Certifying the spin gap of a C₁₂H₁₀ hydrocarbon with two pentagons in the extended Hubbard model

The molecule is C₁₂H₁₀, with the SMILES C=C1C=CC(C2=CC(=C)C=C2)=C1. Its 12 carbons, numbered in that order, have one π orbital each, and the 13 bonds are 1–2–…–9, 10–11, 2–12, 5–12, 6–11 and 8–10. The Hamiltonian is H = −t Σ hᵢⱼ + U Σ nᵢ↑nᵢ↓ + V Σ (nᵢ − 1)(nⱼ − 1), where hᵢⱼ = Σσ (c†ᵢσ cⱼσ + h.c.) hops along a bond. Here t = 1, U = 3 and V = 0.5 on the bonds, so energies are in units of t.

For 12 π electrons in this finite lattice model, E(S) is the lowest energy with total spin S. Which spin lies lowest, and by how much?

Bounds are rounded outwards (lower ones down, upper ones up). Gaps and ratios come from the rounded numbers.

The Hückel levels are −2.358, −2.015, −1.311, −0.853, −0.700, −0.438, 0.188, 0.340, 1.329, 1.835, 1.852 and 2.131, so 12 free electrons close a shell below a gap of 0.626. Atom by atom, the frontier orbitals are (0.20, 0.09, 0.33, 0.06, −0.31, 0.31, 0.49, −0.09, −0.20, −0.33, −0.06, −0.49) at −0.438 and (0.54, −0.10, −0.19, 0.14, 0.16, 0.16, −0.33, −0.10, 0.54, −0.19, 0.14, −0.33) at 0.188. The odd ring on atoms 2, 3, 4, 5 and 12 puts the graph outside Lieb's theorem. The table has the first four of the seven possible spins.

S | multiplets | free electrons | E(S) ≤ (Lanczos vector)
0 | 226,512 | −15.35 | −9.091
1 | 382,239 | −14.72 | −8.775
2 | 196,625 | −13.68 | −8.214
3 | 44,044 | −11.50 | −6.920

The trial states suggest Δ = E(1) − E(0) ≈ 0.316, but a positive lower bound on Δ needs a lower bound on E(1) above −9.091. We minimize ⟨H⟩ over moments for which ⟨A†B⟩ is a positive semidefinite matrix, and verify the dual solution in interval arithmetic. The sector enters as ⟨A†Z⟩ = 0 for Z = Σnᵢ − 12 and the total Sᶻ − S and S⁺, which annihilate a multiplet's top state. Moments are averaged over the symmetry (1↔9, 2↔8, 3↔10, 4↔11, 5↔6, 7↔12). Rung 0 draws A and B from 1, cᵢσ, nᵢ, nᵢ↑nᵢ↓, cᵢ↑cᵢ↓ and the spins Sᵢ, and each later rung adds a family, all together with adjoints, spin-rotated images and i ↔ j.

rung | added | moments | seconds | E(0) ≥ | E(1) ≥ | Δ ≥ | Δ ≤
0 | – | 258 and 468 | 0.5 | −15.113 | −14.695 | −5.604 | 6.338
1 | nᵢ↓cᵢ↑ on the 12 atoms | 360 and 672 | 0.7 | −10.859 | −10.563 | −1.472 | 2.084
2 | c†ᵢσ cⱼσ′ and cᵢσ cⱼσ′ on the 13 bonds | 845 and 1964 | 13 | −10.173 | −9.858 | −0.767 | 1.398
3 | Sᶻᵢcⱼ↑ + S⁻ᵢcⱼ↓ on the 13 bonds | 1231 and 2736 | 21 | −9.661 | −9.410 | −0.319 | 0.886
4 | nᵢcⱼ↑ on the 13 bonds | 1866 and 4024 | 57 | −9.493 | −9.276 | −0.185 | 0.718

No rung proves Δ > 0: the last leaves 0.501 between the bounds on E(1), which is 1.6 times the expected gap. The differences of each rung's two lower bounds, 0.296, 0.315, 0.251 and 0.217 from rung 1 on, are only estimates. At rung 2, a rotation-invariant mixture with only ⟨S²⟩ ≥ 2 has 845 moments and gives E(1) ≥ −10.168, a loss of 0.310. Keeping Sᶻ = 1 but dropping the condition on S⁺ gives −9.870, a loss of 0.012.

Some uncertified moments at rung 4, beside the symmetry-averaged trial states', are:

moment | S = 0, optimum | S = 0, trial | S = 1, optimum | S = 1, trial
⟨Sᶻ₁⟩ | 0.000 | 0.000 | 0.217 | 0.235
⟨Sᶻ₂⟩ | 0.000 | 0.000 | −0.028 | −0.073
⟨Sᶻ₃⟩ | 0.000 | 0.000 | 0.088 | 0.098
⟨Sᶻ₄⟩ | 0.000 | 0.000 | 0.024 | −0.039
⟨Sᶻ₅⟩ | 0.000 | 0.000 | 0.032 | 0.035
⟨Sᶻ₇⟩ | 0.000 | 0.000 | 0.167 | 0.243
⟨h₁₂⟩ | 1.302 | 1.465 | 1.157 | 1.245
⟨h₂₃⟩ | 0.790 | 0.670 | 0.862 | 0.724
⟨h₂,₁₂⟩ | 0.877 | 0.744 | 0.967 | 0.988
⟨h₃₄⟩ | 1.387 | 1.515 | 1.251 | 1.367
⟨h₄₅⟩ | 0.835 | 0.690 | 0.949 | 0.884
⟨h₅₆⟩ | 0.873 | 0.788 | 0.928 | 1.068
⟨h₅,₁₂⟩ | 1.174 | 1.347 | 0.975 | 0.831
electrons per orbital at −0.700 | 1.764 | 1.827 | 1.667 | 1.776
electrons per orbital at −0.438 | 1.523 | 1.750 | 1.222 | 1.062
electrons per orbital at 0.188 | 0.510 | 0.326 | 0.803 | 0.924
electrons per orbital at 0.340 | 0.334 | 0.238 | 0.465 | 0.336

For other values of V the first rungs give these lower bounds on Δ.

V | E(0) ≤ | E(1) ≤ | difference | rung 1 | rung 2
0 | −8.373 | −8.099 | 0.274 | −0.832 | −0.760
0.375 | −8.899 | −8.595 | 0.304 | −1.299 | −0.763
0.75 | −9.503 | −9.161 | 0.342 | −1.850 | −0.778
1.5 | −11.072 | −10.607 | 0.465 | −3.317 | −0.948
3 | −17.641 | −17.447 | 0.194 | −6.884 | −2.241